Ground state of 8 particles with the Coulomb repulsion 1/r in a hard-walled disc

8 identical classical particles are confined to the disc ρ ≤ 1 in 2 dimensions. Each of the 28 pairs adds v = 1/r, with r the straight-line distance. Enclose the lowest energy E₀ over all configurations.

Bounds are rounded outwards (lower ones down, upper ones up). Gaps come from the printed bounds.

The tangent in r² at r = 1.51 gives v ≥ 0.99337 − 0.14523r² (rounded outwards). All points lie in a ball of squared radius 1, so Σ_pairs r² ≤ 64, and E₀ ≥ 18.51. A regular 8-gon at ρ = 1 has the distances 0.765, 1.414, 1.848, 2. Unrounded, they give v = 1.306563, 0.7071068, 0.5411961, 0.5000000, so E₀ ≤ 22.43893.

The best of 600 numerical descents (8 mirror lines), with its particles grouped by ρ, and with distances and energies from the unrounded positions:
particles | ρ | azimuths φ (°) | nearest r | Σv within
8 | 1 | 0 45 90 135 180 225 270 315 | 0.765 | 22.43893
The total, verified and rounded up, gives E₀ ≤ 22.43893.

Let K(x, x′) = Σ_m K_m(ρ, ρ′) cos m(φ − φ′). If each K_m is a positive semidefinite form in a few functions of ρ, then Σ_ij K, with i = j included, is a sum of squares. Subtracting it and sharing the one-body terms among the pairs gives E₀ ≥ 28 min [v − 2K(x, x′) + W(x) + W(x′)] with W = −K(x, x)/7. With functions adapted to the trial configuration above, a semidefinite program picks K at sampled positions, and the minimum is then bounded rigorously on small cells that cover all positions. Its dual, the relaxed optimum, is a pair distribution that no configuration need have. The table gives its (uncertified) particle count and mean ρ. Gaps are relative to 8a|v′(a)| = 10.5, with a = 0.765 the median nearest distance.
functions for m = 0, 1, … | relaxed optimum | lower bound | gap | seconds
2 1 1 | 8 at 1 | 20.58 | 18% | 5.4
3 2 1 1 | 8 at 1 | 21.627 | 7.7% | 5.8
4 3 2 2 1 1 1 | 8 at 1 | 22.43803 | 0.0086% | 6.0

A harmonic costs nothing on a thin ring where its own sum vanishes. On the trial's largest row, the unrounded angles give Σ_ij cos m(φ − φ′) = 0 for m = 1 to 6. Most of the best kernel's gap of 0.00090 is lost in passing from sampled positions to whole cells.

In all, 22.43803 ≤ E₀ ≤ 22.43893, a gap of 0.0086% against the tangent's 37%.